Two electrons in a tilted lattice of four wells, in one dimension

Two electrons (ħ = m = 1) move in the continuum between hard walls at x = ±8, in the potential v(x) = 0.5 cos(πx/2) + 0.5x. They have the softened Coulomb repulsion w(r) = 0.5/√(r² + 1). E is the lowest singlet, and E′ the lowest triplet.

Bounds, including those on w, one-electron levels and Onsager's cost, are rounded outwards (lower ones down, upper ones up). Tabulated gaps and the percentage recovered come from the printed numbers.

The lowest one-electron levels are:
orbital | free wavenumber | energy to first order in v | certified at least
1 | (1/16)π | 0.019 + 0 | −3.057
2 | (1/8)π | 0.077 + 0 | −1.905
3 | (3/16)π | 0.173 + 0 | −1.233
4 | (1/4)π | 0.308 − 0.250 | −0.707
Dropping w gives E ≥ −2 × 3.057 = −6.114, and w ≥ w(16) ≥ 0.031 raises that to −6.083.

Onsager: w is positive definite, so the two electrons with countercharges 1.1 and 0.9 at −6.75 and −5.75 have energy ≥ 0, self-terms included. In place of their repulsion, v gains 1.1w(|x + 6.75|) + 0.9w(|x + 5.75|), at a cost of ½(2 + 1.1² + 0.9²)w(0) + 0.99w(1) ≤ 1.356. The new levels give E ≥ −2 × 2.230 − 1.356 = −5.816, recovering 74% of w's effect (about 0.404).

A preliminary trial state gives E ≤ −5.7. Bazley's inequality w ≥ P[P(w + c)⁻¹P]⁻¹P − c holds for any projection P and shift c > 0. If P keeps the orbital products with energy under the cutoff −5.7 + c, all others stay at or above −5.7, and a finite matrix gives the bound. For the orbitals (1,1) alone, ⟨w⟩ ≈ 0.405 would become 1/0.7143 − 1 ≈ 0.400 at c = 1. The cutoff −4.7 keeps (1,1) and (1,2), where 1/(w + 1) ≈ [[0.714, −0.012], [−0.012, 0.725]]. From unrounded entries and orbital energies, H becomes [[−5.712, 0.023], [0.023, −4.582]], which gives −5.713. The best trial state's main configurations in the first eight orbitals have these uncertified weights.
orbitals | energy | in that matrix's lowest state | in the best trial state
(1,1) | −2 × 3.057 = −6.114 | 0.9996 | 0.9986
(2,2) | −2 × 1.905 = −3.810 | left out | 0.0005
(1,2) | −3.057 − 1.905 = −4.962 | 0.0004 | 0.0004
(1,4) | −3.057 − 0.707 = −3.764 | left out | 0.0002
all others | – | under 0.0005 | 0.0003

Rayleigh–Ritz gives upper bounds, and gaps are relative to w's effect, 0.404.
c | cutoff | states | lower | upper | gap | time
1 | −4.7 | 2 | −5.7123 | −5.7073 | 1.2% | 20 ms
3 | −2.7 | 7 | −5.70996 | −5.70946 | 0.12% | 20 ms
7 | 1.3 | 43 | −5.709822 | −5.709794 | 0.0069% | 20 ms
15 | 9.3 | 186 | −5.7098161 | −5.7098135 | 0.00064% | 50 ms
So −5.7098161 ≤ E ≤ −5.7098135. Even without w, the enclosures of the orbital energies would leave a gap of 1.4×10⁻⁶. The trial state has ⟨w⟩ ≈ 0.399 and largest natural occupations 1.999, 0.001, under 0.001, under 0.001.

The same method encloses the other state.
state | bound without w | main orbitals and weight | lower | upper | minus E
lowest triplet | −4.962 | (1,2), over 99% | −4.6779054 | −4.6779029 | [1.0319081, 1.0319132]

Other repulsions give:
w | E | E′ − E
0.05/√(r² + 1) | [−6.07170, −6.07169] | [1.13930, 1.13932]
0.125/√(r² + 1) | [−6.01106, −6.01104] | [1.12154, 1.12157]
0.25/√(r² + 1) | [−5.91027, −5.91026] | [1.09183, 1.09185]
0.75/√(r² + 1) | [−5.51097, −5.51095] | [0.97114, 0.97118]